A one-dimensional cluster A₂BC with contact forces

The real line holds two bosons A of mass 1, one particle B of mass 2 and one particle C of mass 2. H = Σpᵢ²/2mᵢ + Σgᵢⱼδ(xᵢ − xⱼ) over six pairs (ħ = 1), where g(AA) = −3, g(AB) = −2, g(AC) = −1 and g(BC) = 0. Is A₂BC stable, and where is the bottom E of its spectrum?

Decimal bounds, including those on the margin of stability, are rounded outwards (lower ones down, upper ones up). Percentages come from the printed bounds.

A pair of reduced mass μ has the cusp exp(−κ|x|), with κ = −μg: κ(AA) = 3 × 1/2 = 3/2, κ(AB) = 2 × 2/3 = 4/3, κ(AC) = 1 × 2/3 = 2/3 and κ(BC) = 0 × 1 = 0. So A₂ is bound at −½ × 3/2 × 3 = −9/4, AB is bound at −½ × 4/3 × 2 = −4/3 and AC is bound at −½ × 2/3 × 1 = −1/3.

Hall–Post: the internal kinetic energy is the sum of the pairs' relative ones with weights (mᵢ + mⱼ)/6, and each weight divides that pair's energy. That gives E ≥ −(9/4)/(1/3) − 2 × (4/3)/(1/2) − 2 × (1/3)/(1/2) = −161/12 ≥ −13.4167.

Barta: E is at least the least Hψ/ψ of any positive ψ. The product ψ of the six cusps cancels every δ, and decays in each gap at the rate a = Σκ of the pairs spanning it. With vᵢ = −∂ᵢ ln ψ/mᵢ, the six orderings up to reflection have
ordering | a | v | Hψ/ψ = −Σ½mv² | probability
AABC | 7/2, 4, 4/3 | −7/2, −1/2, 4/3, 2/3 | −49/8 − 1/8 − 16/9 − 4/9 = −305/36 | 147/757
AACB | 7/2, 4, 8/3 | −7/2, −1/2, 2/3, 4/3 | −49/8 − 1/8 − 4/9 − 16/9 = −305/36 | 147/1514
ABAC | 7/2, 7/2, 4/3 | −7/2, 0, 13/6, 2/3 | −49/8 − 169/72 − 4/9 = −107/12 | 168/757
ABCA | 7/2, 7/2, 7/2 | −7/2, 0, 0, 7/2 | −49/8 − 49/8 = −49/4 | 64/757
ACAB | 7/2, 7/2, 8/3 | −7/2, 0, 5/6, 4/3 | −49/8 − 25/72 − 16/9 = −33/4 | 84/757
BAAC | 8/3, 7/2, 4/3 | −4/3, −5/6, 13/6, 2/3 | −16/9 − 25/72 − 169/72 − 4/9 = −59/12 | 441/1514
The least value, in ABCA, proves E ≥ −49/4 = −12.2500. The probabilities go as 1/Πa, and averaging gives E ≤ −23709/3028 ≤ −7.8299.

The v need not be a gradient. Squaring ∂ᵢ + mᵢvᵢ proves E ≥ −max Σ½mv² whenever the separation speeds of two neighbours, before and after their exchange, add up to at least −2g: 6 for AA, 4 for AB, 2 for AC and 0 for BC. The optimum rounds to this, with v reversed and negated in mirror images.
ordering | v | Σ½mv²
AABC | −3.47, −0.47, 1.23, 0.74 | 8.1914
AACB | −3.47, −0.47, 0.74, 1.23 | 8.1914
ABAC | −3.21, −0.39, 1.91, 1.04 | 8.2098
ABCA | −2.86, 0, 0, 2.87 | 8.20825
ACAB | −3.24, −0.28, 0.51, 1.65 | 8.17975
BAAC | −1.97, −0.79, 2.21, 1.25 | 8.1975
In AABC, for instance, AA has 2 × 3 = 6, AB has 1.7 + 2.3 = 4 with ABAC and BC has −0.49 + 0.49 = 0 with AACB. Hence E ≥ −8.2098.

For an upper bound, let the rate in a gap depend freely on the two groups that it separates: a = 3.3 for A–ABC, 3.2 for B–A₂C, 1.8 for C–A₂B, 4 for A₂–BC and 3.9 for AB–AC.
ordering | probability | v | Σ½mv² | contacts Σga
AABC | 0.2091 | −3.3, −0.7, 1.1, 0.9 | 7.710 | −9.9 − 8 = −17.9
AACB | 0.1176 | −3.3, −0.7, 0.4, 1.6 | 8.410 | −9.9 − 4 = −13.9
ABAC | 0.2145 | −3.3, −0.3, 2.1, 0.9 | 8.550 | −6.6 − 7.8 − 1.8 = −16.2
ABCA | 0.1170 | −3.3, −0.3, 0.3, 3.3 | 11.07 | −6.6 − 3.3 = −9.9
ACAB | 0.1206 | −3.3, −0.3, 0.7, 1.6 | 8.340 | −3.3 − 3.9 − 6.4 = −13.6
BAAC | 0.2212 | −1.6, −0.7, 2.1, 0.9 | 5.820 | −6.4 − 11.7 − 1.8 = −19.9
The unrounded entries give E ≤ −8.0290, and sums of 3, 8 and 24 such functions, with identical particles told apart and then symmetrized, give −8.0660, −8.0844 and −8.0926 (1.0 s).

Against E ≤ −8.0926, relative gaps are 66% for Hall–Post, 51% for Barta and 1.3% for the unrounded v, whose bound is −8.1973 (10 ms). Uncertified, the optimum's multipliers (and the trial state) give probability 0.209 (0.214) to ABAC, 0.211 (0.207) to AABC and 0.170 (0.203) to BAAC, the trial state's three likeliest orderings, while ⟨δ⟩ is 1.98 (1.95) for AA, 1.94 (1.93) for AB, 1.36 (1.30) for AC and 1.06 (1.15) for BC.

The same bound on the fragments gives thresholds of at least −6.5652 for C + A₂B, at least −3.5539 for B + A₂C, −9/4 for A₂ + BC, at least −1.8356 for A + ABC and −5/3 for AB + AC. So A₂BC is stable, by at least 1.5274, or about 19% of |E|.